Bounds from closed walks for the attractive Hubbard model on a two-dimensional net with four-rings, hexagons and three sites per cell at n = 1

Spin-½ electrons move on an infinite two-dimensional lattice with sites A, B and C in each cell. Each cell's bonds, with the far end's cell offset in brackets, are of two types:
  α: A–B, A–C, A–B(1,0), A–C(1,0)
  β: A–A(1,1)
Coordination numbers are 6 for A, and 2 for B and C.

  H = −Σ_bonds t T_ij + Σ_sites U d_i,

with T_ij = Σ_σ (c†_iσ c_jσ + h.c.), n_i = n_i↑ + n_i↓ and d_i = n_i↑ n_i↓. Here t = 1 and U = −2. There is n = 1 electron per site, and e is the ground-state energy per site. What do closed walks prove about e and ⟨d⟩?

Bounds are rounded outwards (lower ones down, upper ones up). Gaps come from the printed bounds, as does the percentage after “at least”, which is rounded down.

The Langer–Mattis bound. The lattice is bipartite, so averaging over particle–hole conjugation makes every ⟨n_iσ⟩ = ½. Then b_iσ = (2n_i,−σ − 1)c_iσ has {b, b†} = 1 and ⟨{c, b†}⟩ = 0, so c and b obey Pauli's principle as two orbitals would. Since d = (c†b + b†c)/4 + n_σ/2, H is quadratic in them apart from U/4 per site, and a level ε of the hopping matrix gives the block [[ε, −0.25], [−0.25, 0]] for each spin. Filling the negative levels gives
  e ≥ −0.5 − avg √(ε² + 0.25),
where avg is the mean over that matrix's spectrum. The Fermi sea in a staggered potential ±Δ, averaged over its sign, has ⟨d_i⟩ = ¼ + m_i², m_i being its staggered shift of ⟨n_i↑⟩. With |U|m² ≥ 2Δm − Δ²/|U|,
  e ≤ −0.5 + Δ²/2 − avg √(ε² + Δ²).

At wave vector k the levels solve ε³ + (2 cos(k₁ + k₂))ε² − (4 + 4 cos k₁)ε = 0. Let w count the walks of j steps to each site. Then Σw², averaged over the start, is M_2j = avg ε^2j.
  From A, by j:
    1: 1 on A(−1,−1), B, C, B(1,0), C(1,0), A(1,1). Σw² = 6.
    2: 6 on A; 2 on A(−1,0), A(1,0); 1 on A(−2,−2), B(−1,−1), C(−1,−1), B(0,−1), C(0,−1), B(1,1), C(1,1), B(2,1), C(2,1), A(2,2). Σw² = 54.
    3: 11 on A(−1,−1), A(1,1); 8 on 4 sites; 4 on 4 sites; 2 on 4 sites; 1 on 10 sites. Σw² = 588.
    4: 54 on A; 28 on A(−1,0), A(1,0); 16 on A(−2,−2), A(2,2); 15 on 8 sites; 6 on 4 sites; 4 on 10 sites; 1 on 10 sites. Σw² = 7110.
    5: 130 on A(−1,−1), A(1,1); 82 on 4 sites; 72 on 4 sites; 32 on 4 sites; 22 on 8 sites; 21 on A(−3,−3), A(3,3); 12 on 4 sites; 8 on 4 sites; 6 on 8 sites; 4 on 4 sites; 1 on 10 sites. Σw² = 91476.
  From B (and likewise C), by j:
    1: 1 on A(−1,0), A. Σw² = 2.
    2: 2 on B, C; 1 on A(−2,−1), A(−1,−1), B(−1,0), C(−1,0), A(0,1), B(1,0), C(1,0), A(1,1). Σw² = 16.
    3: 8 on A(−1,0), A; 2 on A(−2,0), B(−1,−1), C(−1,−1), A(1,0), B(1,1), C(1,1); 1 on A(−3,−2), A(−2,−2), B(−2,−1), C(−2,−1), B(0,−1), C(0,−1), B(0,1), C(0,1), A(1,2), B(2,1), C(2,1), A(2,2). Σw² = 164.
    4: 16 on B, C; 15 on 4 sites; 10 on 4 sites; 4 on 4 sites; 2 on 8 sites; 1 on 12 sites. Σw² = 1920.
    5: 82 on A(−1,0), A; 32 on A(−2,0), A(1,0); 30 on 4 sites; 22 on 4 sites; 19 on 8 sites; 6 on 4 sites; 4 on 10 sites; 2 on 4 sites; 1 on 12 sites. Σw² = 24252.
    6: 202 on 4 sites; 164 on B, C; 114 on 4 sites; 84 on 4 sites; 44 on 4 sites; 36 on 4 sites; 29 on 4 sites; 28 on 8 sites; 12 on 4 sites; 8 on 4 sites; 6 on 8 sites; 4 on 4 sites; 2 on 4 sites; 1 on 12 sites. Σw² = 320992.
Carried on to j = 6, this gives M_2 = (6 + 2 × 2)/3 = 10/3, M_4 = (54 + 2 × 16)/3 = 86/3, M_6 = (588 + 2 × 164)/3 = 916/3, M_8 = (7110 + 2 × 1920)/3 = 3650, M_10 = 46660 and M_12 = 1866620/3.

In x = ε², the square root has negative even derivatives and positive odd ones. So Gauss's quadrature overestimates its mean, and Radau's, with an extra node at x = 0, underestimates it.
  One Gauss node, at M_2: e ≥ −0.5 − √(10/3 + 0.25) ≥ −2.3930.
  One Radau node, at M_4/M_2 = 8.6 with weight M_2²/M_4 = 50/129, and Δ = 0.7: −0.5 + 0.245 − (79/129) × 0.7 − (50/129)√(8.6 + 0.49) gives e ≤ −1.8522.
More nodes are zeros of the orthogonal polynomials P_(j+1) = εP_j − a_j P_(j−1), with a_j = 10/3, 79/15, 1323/395, 190495/34839, ≈2.6559, ≈5.5804. Numbers marked ≈ are rounded from exact fractions, which the later steps use. An equation with ≈ has rounded coefficients, and the nodes solve the exact one. Each sum is of weight × square root, and its bound is certified from unrounded values.
  Gauss, to M_6: 79x² − 944x + 882 = 0 at 1.02168 and 10.92769; 0.76664 × 1.12769 + 0.23336 × 3.34331 ≈ 1.64473, so e ≥ −2.1448.
  Radau, to M_8, Δ = 0.62: 441x² − 7681x + 25661 = 0 at 4.50721 and 12.91002; 0.49490 × 0.62000 + 0.37934 × 2.21170 + 0.12576 × 3.64615 ≈ 1.60436, so e ≤ −1.9121.
  Gauss, to M_10: x³ − 20.073x² + 89.924x − 29.652 ≈ 0 at 0.35781, 6.07568 and 13.63963; 0.60333 × 0.77962 + 0.30315 × 2.51509 + 0.09352 × 3.72688 ≈ 1.58136, so e ≥ −2.0814.
  Radau, to M_12, Δ = 0.6: x³ − 25.654x² + 187.12x − 354.37 ≈ 0 at 2.94904, 8.40096 and 14.30356; 0.45349 × 0.60000 + 0.30136 × 1.81908 + 0.17990 × 2.95989 + 0.06525 × 3.82930 ≈ 1.60264, so e ≤ −1.9226.
Walks of 16 steps give −2.0611 ≤ e ≤ −1.9257, and of 24 steps give −2.0522 ≤ e ≤ −1.9273, and of 32 steps give −2.0508 ≤ e ≤ −1.9276, in <0.1 s. By Radau's rule the lower formula is at most −2.0502.

Anderson's bound instead spreads one cell of H − μN over equivalent terms of an operator h on the sites A00 B00 A10 B10 C10 A11, numbered from 1, and takes its lowest level over all particle numbers. Sites are named by position, so B10 is site B of cell (1,0). The best weights, at μ = −1, round to
  h = −0.91 T_12 − 2.46(T_14 + T_15)/2 − 0.63(T_34 + T_35)/2 − T_16 − 2.22 d_1 + 0.1 d_3 + 0.12 d_6 − 0.24 d_2 − 3.76(d_4 + d_5)/2 + 1.11 n_1 − 0.05 n_3 − 0.06 n_6 + 0.12 n_2 + 1.88(n_4 + n_5)/2.
With 0, 1, 2, … electrons the lowest levels are about 0.00, −1.46, −3.52, −3.74, −3.932, −3.908, −3.932, −3.908, −3.932, −3.74, −3.52, −1.46, 0.00. The proved minimum gives e ≥ [−3.9325 − 1 × 3]/3 ≥ −2.3109.
Below, U varies, and the best bounds' gap is relative to U/2 minus the upper bound.
U | Langer–Mattis | cluster | upper bound | gap
−0.5 | −1.5002 | −1.8153 | −1.4571 | 3.6%
−1 | −1.6742 | −1.9741 | −1.6078 | 6.0%
−2 | −2.0508 | −2.3109 | −1.9276 | 13%
−4 | −2.8607 | −3.0403 | −2.6577 | 31%
−8 | −4.6142 | −4.6763 | −4.3867 | 59%
The cluster is better in no row. At large |U| the two formulas tend to U/2 − (20/3)/|U| and U/2 − (10/3)/|U|.

At U = −2, a BCS state (on-site pair amplitudes up to 0.35) improves the upper bound to −1.9503, so at least 18% of the gap between the two 32-step bounds lies on the upper side. Thus −2.0508 ≤ e ≤ −1.9503. The lower bound comes from walks of 32 steps, by a separate certificate that is not shown. Since e is concave in U with slope ⟨d⟩, the chord to U = −0.5 gives ⟨d⟩ ≥ (−1.5002 + 1.9503)/1.5 ≥ 0.300, and that to U = −8 gives ⟨d⟩ ≤ (−1.9503 + 4.6142)/6 ≤ 0.444. Uncertified, the 32-step lower bound's slope is 0.388, and the best trial state has 0.337.